Random isotopes in a harmonic bcc lattice: the zero-point energy

Atoms of mass 1 (A) and 3 (B) on an infinite bcc lattice with A atoms at the corners of cubes and B atoms at their centres move in three dimensions. A spring along the unit vector d costs ½K(d·(x_i − x_j))², with K = 1 to first neighbours (4 springs per atom). Independently, with probability 1/2, each A atom has its mass multiplied by 2.
Bound the quantum ground-state energy per atom, e, with ħ = 1.

Bounds and ranges, including those in percent, are rounded outwards (lower ends down, upper ends up). Gaps and other percentages come from the printed bounds.

Let ξ = 1 or 1/2 be the factor on an A atom's inverse mass, so that ξ_k = ⟨ξᵏ⟩ = 3/4, 5/8, 9/16, 17/32. With D the force-constant matrix in mass-weighted coordinates, e = ½ tr √D per atom. This is 1.81342 to 1.81566 if every ξ = 1, and 1.46984 to 1.47177 if every ξ = 1/2. It is jointly concave in the ξ's and, as a trace norm, jointly convex in their square roots. By Jensen's inequality, the uniform crystal with ξ = 3/4 gives e ≤ 1.6576, and that with ξ = 0.7285 ≤ ⟨√ξ⟩² gives e ≥ 1.6407. With Φ the force constants, D has the spectrum of D′ = √Φ M⁻¹ √Φ, which is linear in the ξ's. Raising one ξ lowers D′^(−1/2), and with it the slope of e in any other, so e is also concave in the probability. Two pure domains thus give e ≥ 1/2 × 1.81342 + 1/2 × 1.46984 ≥ 1.6416.

At most μ₀ = 3 modes per atom can have ω > 0. The moments μ_k = tr Dᵏ per atom are sums over closed walks on the atoms. Staying has the matrix weight Σ K ddᵀ/m, and stepping along a spring −K ddᵀ/m. Using one A atom j times brings a factor ξ_j:
μ₁ = 4/3 + 4ξ₁ = 13/3
μ₂ = 32/27 + (8/3)ξ₁ + (32/3)ξ₂ = 266/27
μ₃ = 256/243 + (32/9)ξ₁ + (32/3)ξ₂ + (256/9)ξ₃ = 6412/243
μ₄ = 2048/2187 + (1024/243)ξ₁ + (1216/81)ξ₂ + (392/243)ξ₁² + (1024/27)ξ₃ + (2048/27)ξ₄ = 332497/4374

Now 2e sums ω over the modes, and μ_k sums ω²ᵏ. By Hölder's inequality, e ≤ ½√(μ₀μ₁) ≤ 1.8028 and e ≥ ½√(μ₁³/μ₂) ≥ 1.4369. Polynomials that are nonnegative for ω ≥ 0 and have no odd power beyond ω, summed over the modes, do better:
(ω − 1)²(ω − 1.5)²(ω² + 5ω + 7.75) = ω⁶ − 8ω⁴ + 36.4375ω² − 46.875ω + 17.4375 ≥ 0, so 93.75e ≤ 17.4375μ₀ + 36.4375μ₁ − 8μ₂ + μ₃, or e ≤ 1.6830.
ω(ω − 1.5)⁴(ω³ + 6ω² + 13.05ω + 10.8) = ω⁸ − 9.45ω⁶ + 35.4375ω⁴ − 79.734375ω² + 54.675ω ≥ 0, so 109.35e ≥ 79.734375μ₁ − 35.4375μ₂ + 9.45μ₃ − μ₄, or e ≥ 1.5521.

Such polynomials with n double roots need the moments up to μ_2n, and the best roots are Gauss nodes. The moments are exact, from an expansion in the fluctuations of ξ with the listed number of terms.
n | μ_2n/μ_(2n−1) | terms | e ≥ | e ≤ | gap/upper bound | seconds from n − 1 to n
2 | 2.88 | 1768 | 1.581 | 1.672 | 5.4% | 0.01
3 | 3.06 | 10648 | 1.618 | 1.654 | 2.2% | 0.05
4 | 3.13 | 58544 | 1.6287 | 1.6485 | 1.2% | 0.3
5 | 3.17 | 303904 | 1.6358 | 1.6459 | 0.61% | 2
6 | 3.20 | 1545216 | 1.6382 | 1.6450 | 0.41% | 9
The moments haven't caught up with the lower bound from uniform crystals, and 1.6416 ≤ e ≤ 1.6450.

The random mixture lies at most 0.21% above two pure domains. At other probabilities, with n = 5 or the domains for the lower bound:
probability | μ₁ | μ₂ | e ≥ | e ≤ | excess over domains
0.1 | 77/15 | 1834/135 | 1.7790 (domains) | 1.7833 | at most 0.24%
0.25 | 29/6 | 329/27 | 1.7275 (domains) | 1.7318 | at most 0.25%
0.75 | 23/6 | 203/27 | 1.5557 (domains) | 1.5601 | at most 0.29%
0.9 | 53/15 | 826/135 | 1.5041 (domains) | 1.5083 | at most 0.28%